Free energy of the spin-½ XXZ model on the edge-decorated diamond lattice with two types of bond at T = 6

The infinite edge-decorated diamond lattice has sites A to F in each cell (x,y,z). With a bare letter meaning cell 0, the bonds of type 1 are the translates of A–B, B–C, B–D and B–E(−1,0,0); those of type 2 are the translates of A–F(0,0,−1), C–F(0,−1,0), D–F and E–F. Each site has Pauli matrices X, Y, Z, and H is the sum of XᵢXⱼ + YᵢYⱼ − 2 ZᵢZⱼ over bonds of type 1 and (1/4) XᵢXⱼ + (1/4) YᵢYⱼ − (1/2) ZᵢZⱼ over bonds of type 2. Bound f = −T ln tr e^(−H/T) per site.

Bounds are rounded outwards (lower ones down, upper ones up). Gaps and their scale Δ come from the printed numbers, and Δ is rounded up.

Cover the lattice with copies of a tile of N sites. The product of their Gibbs states gives Nf ≤ −T ln tr e^(−H_tile/T) + ⟨cut bonds⟩ (Gibbs–Bogoliubov). For a lower bound, put bonds related by H's symmetries in one class, and divide each coupling in the tile by the share of its class that the tiles keep. H is then the mean of that tiling's symmetric images, and as f is concave in H, Nf is at least the scaled tile's free energy.

The tile 1 = E(−1,0,0), 2 = A, 3 = B, 4 = C, 5 = D, 6 = F has the trace 2e^(17/12) + 2e^(1.26) + 2e^(0.93) + 2e^(0.86) + 4e^(3/4) + … ≈ 85.62, and the cut bonds average zero, so f ≤ −4.4499. Scaling 5–6 by 4 makes the trace 2e^(5/3) + 2e^(1.19) + 2e^(1.12) + 2e^(1.05) + 4e^(1) + … ≈ 91.57, so f ≥ −4.5172.

These are the bounds from the tiles found to keep the most squared coupling, with times that leave out that search.
N | bonds kept | f ≥ | f ≤ | time
6 | 5 of 8 | −4.5172 | −4.4499 | 0.03 s
12 | 11 of 16 | −4.4951 | −4.4523 | 3 s

Now order the sites by z, then y, then x, then letter. Give each a shield, a few earlier sites, and let h be its bonds to earlier sites. By strong subadditivity, f is at least the mean over sites of ⟨h⟩ − T[S(site and shield) − S(shield)]. Each term alone is at least −T ln λmax(R), where R is e^(−h/T) traced over the site.
A has the earlier neighbour F(0,0,−1), and R = 2.010. Its shield then grows by E(−1,0,0), F(0,−1,0), F(1,−1,0), F(0,1,−1).
B has the earlier neighbours A, E(−1,0,0), and R has eigenvalues 2.000, 2.183, 2.535 (×2). Its shield then grows by F(0,−1,0), F(1,−1,0), F(0,1,−1).
C has the earlier neighbours B, F(0,−1,0), and R has eigenvalues 2.083, 2.132, 2.218 (×2).
D has the earlier neighbour B, and R = 2.152. Its shield then grows by F(1,−1,0), F(0,1,−1), F(1,0,−1), F(−1,0,0).
E has no earlier neighbour, and R = 2.000. Its shield then grows by F(1,−1,0), F(1,0,−1), D, F(0,1,−1), F(1,1,−1).
F has the earlier neighbours E, D, and R has eigenvalues 2.000, 2.013, 2.034 (×2). Its shield then grows by F(0,1,−1), F(−1,0,0), F(1,−1,0).
So −ln(2.010 × 2.535 × 2.218 × 2.152 × 2.000 × 2.034) gives f ≥ −4.60. The Markov entropy decomposition instead minimizes that mean over density matrices that agree wherever their images under H's symmetries overlap, with shields grown to k sites. Its gap to the best tiling's f ≤ −4.4523 is given relative to Δ = 0.313, the most that the best lower bound lets f lie below −T ln 2.
k | unknown averages | f ≥ | gap/Δ | time
1 | 12 | −4.5361 | 27% | 0.3 s
2 | 18 | −4.4825 | 9.6% | 0.4 s
3 | 66 | −4.4713 | 6.1% | 0.5 s
4 | 266 | −4.4713 | 6.1% | 2 s
5 | 1145 | −4.4713 | 6.1% | 8 s

These are some uncertified averages in the density matrices that attain those bounds, with a dash where none of them holds the sites.
average | k = 1 | k = 2 | k = 5
⟨XX⟩ on A, B | −0.103 | −0.110 | −0.111
⟨ZZ⟩ on A, B | 0.376 | 0.297 | 0.295
⟨XX⟩ on A, F(0,0,−1) | −0.036 | −0.038 | −0.038
⟨ZZ⟩ on A, F(0,0,−1) | 0.150 | 0.146 | 0.081
⟨ZZ⟩ on A, E(−1,0,0) | 0.783 | 0.098 | 0.097
⟨ZZ⟩ on F(0,0,−1), E(−1,0,0) | 0 | 0.014 | 0.008
⟨ZZ⟩ on B, F(0,−1,0) | 0.355 | 0.411 | 0.025
⟨ZZ⟩ on D, F(1,−1,0) | – | 0 | 0.0001
⟨ZZ⟩ on B, F(1,−1,0) | – | 0 | 0.0003

For comparison, the high-temperature series −T ln 2 − (17/8)T⁻¹ + (65/48)T⁻² + (265/64)T⁻³ is no bound. It is set beside the bounds on f here.
T | k = 3 ≥ | tiles ≤ | series
24 | −16.722 | −16.718 | −16.721
12 | −8.485 | −8.477 | −8.483
6 | −4.472 | −4.452 | −4.456
3 | −2.622 | −2.575 | −2.484
3/2 | −1.878 | −1.798 | −0.628